Three different atoms in a one-dimensional trap

Atoms A, B and C of masses 2, 1 and 1 move on a continuous line, each in a harmonic trap with ħ = ω = 1. Pairs repel by gδ(x − x′), with g(AB) = 1, g(AC) = 2 and g(BC) = 5. E is the third level of odd parity of the internal motion, without the centre of mass's ½.

Bounds are rounded outwards (lower ones down, upper ones up). Gaps come from the printed numbers.

In mass-scaled coordinates this is a plane oscillator, where a pair of reduced mass μ makes a δ line of strength γ = g√μ: 1√(2/3) = 0.81650 for AB, 2√(2/3) = 1.6330 for AC and 5√(1/2) = 3.5355 for BC. Each ordering fills a wedge of angle φ, with cos²φ = (2/3) × (2/3)/2² = 1/9 (70.529°) for BAC, cos²φ = (2/3) × (1/2)/1² = 1/3 (54.736°) for ABC and cos²φ = (2/3) × (1/2)/1² = 1/3 (54.736°) for ACB. Free levels are 2, 2, 4, 4, 4, 4, 6, 6, …, and hard cores on all three pairs give 1 + 180°/54.736° in ACB, so 4 ≤ E ≤ 4.289.

Weinstein weakens each line by letting it act on only n Hermite modes. With G their free resolvent, each negative eigenvalue of 1/γ + G(ε) is a level lifted above ε. One mode for each line lifts this level by less than 0.01.

Rayleigh–Ritz with polynomials in each wedge's polar coordinates gives upper bounds. Gaps are relative to the shift from 4, about 0.0513.
n | trial functions | lower | upper | gap | time
1 | hard cores | 4.00 | 4.29 | 565% | 0.12 s
2 | 18 | 4.05 | 4.20 | 292% | 0.14 s
4 | 60 | 4.051279 | 4.051327 | 0.094% | 0.17 s
8 | 126 | 4.05128517 | 4.05128582 | 0.0013% | 0.23 s
So 4.05128517 ≤ E ≤ 4.05128582. Eight modes give 4.029 without AB (whose trial ⟨V⟩ is 0.019), 4.016 without AC (whose trial ⟨V⟩ is 0.026) and 4.046 without BC (whose trial ⟨V⟩ is 0.002).

The same methods enclose the other low levels of this symmetry.
level | free | bounds (lower at n = 8) | all cores hard
lowest | 2 | [2.604349, 2.604362] | 1 + 180°/70.529° ≈ 3.552 in BAC
second | 2 | [3.236087, 3.236150] | 1 + 180°/54.736° ≈ 4.289 in ABC
fourth | 4 | [4.538656, 4.538692] | 3 + 180°/70.529° ≈ 5.552 in BAC
fifth | 4 | [5.064441, 5.064461] | 1 + 360°/70.529° ≈ 6.104 in BAC
sixth | 4 | [5.14400, 5.14423] | 3 + 180°/54.736° ≈ 6.289 in ABC

Scaling all couplings:
g(AB), g(AC), g(BC) | lower at n = 16 | upper
0.1, 0.2, 0.5 | 4.0055300 | 4.0055301
0.5, 1, 2.5 | 4.0268128 | 4.0268129
2, 4, 10 | 4.0924793 | 4.0924797
10, 20, 50 | 4.2164283 | 4.2164296